Inner projections for two fermions on a ring, with van der Waals repulsion

Two spin-polarized fermions on a ring have H = ½(p₁² + p₂²) + V, with V = 8/r⁶ along the chord r, for unit radius. E is the lowest level with total angular momentum 0.

Bounds are rounded outwards (lower ones down, upper ones up). Gaps come from the printed numbers.

Write the state as f(r) times the free state with momenta −1 and 1. On f, H = 1 + K + V, and means ⟨…⟩ have the weight r²(4 − r²)^(1/2) on [0, 2]. Here Krᵏ = ¼k(k + 4) rᵏ − k(k + 1) rᵏ⁻², so Kr = −2/r + (5/4)r and Kr² = −6 + 3r². Its levels are 0, 3, 8, … ⟨Krᵏ⟩ = 0 and ⟨r⟩ = μ = (64/15)/π ≈ 1.358122 give ⟨r⁻¹⟩ = (5/8)μ, ⟨r²⟩ = 2, ⟨r³⟩ = (16/7)μ, ⟨r⁴⟩ = 5, ⟨r⁵⟩ = (128/21)μ, ⟨r⁶⟩ = 14, ⟨r⁷⟩ = (4096/231)μ, ⟨r⁸⟩ = 42, ⟨r⁹⟩ = (163840/3003)μ and ⟨r¹⁰⟩ = 132.

Schwarz's inequality gives V ≥ |g⟩⟨g|/⟨g²/V⟩ for any g. Choosing g = (K − ε)f makes this weaker repulsion solvable: it lifts as many of K's levels above ε as the quadratic form G = ⟨fg⟩ + ⟨g²/V⟩ has negative directions. Try f = 1, with Kf = 0 and 1/V = r⁶/8:
⟨r⁶f²⟩ = ⟨r⁶⟩ = 14.
So G = (7/4)ε² − ε, negative from 0 to 0.571. Hence E − 1 ≥ 0.571.

At ε = 1.355, one level must be lifted:
f = 1 − 1.41r − 0.599r²
g = 2.82/r + 2.239 + 0.14805r − 0.985355r²
⟨fg⟩ ≈ −3.8058868
⟨g²/V⟩ ≈ 3.8058495.
G ≈ −0.0000373 < 0, so E − 1 ≥ 1.355. Bazley's projection on 1, 2, 4, 8 and 16 of K's eigenfunctions gives 0.571, 1.315, 1.405, 1.43046 and 1.4308965.

Building f from the first n of 1, r, r², …, with Rayleigh–Ritz in r², r³, r⁴, …, encloses E − 1. Gaps are relative to V's shift of this level, about 1.43.
n | lower | upper | gap | time
2 | 1.29 | 1.54 | 17% | 10 ms
3 | 1.35 | 1.48 | 9.1% | 10 ms
4 | 1.420 | 1.454 | 2.4% | 10 ms
6 | 1.4273 | 1.4355 | 0.57% | 20 ms
8 | 1.4301 | 1.4315 | 0.098% | 30 ms
12 | 1.430879 | 1.430945 | 0.0046% | 70 ms
16 | 1.4309037 | 1.4309060 | 0.00016% | 0.12 s
24 | 1.430904731 | 1.430904754 | 1.6×10⁻⁶% | 0.26 s
So 2.430904731 ≤ E ≤ 2.430904754.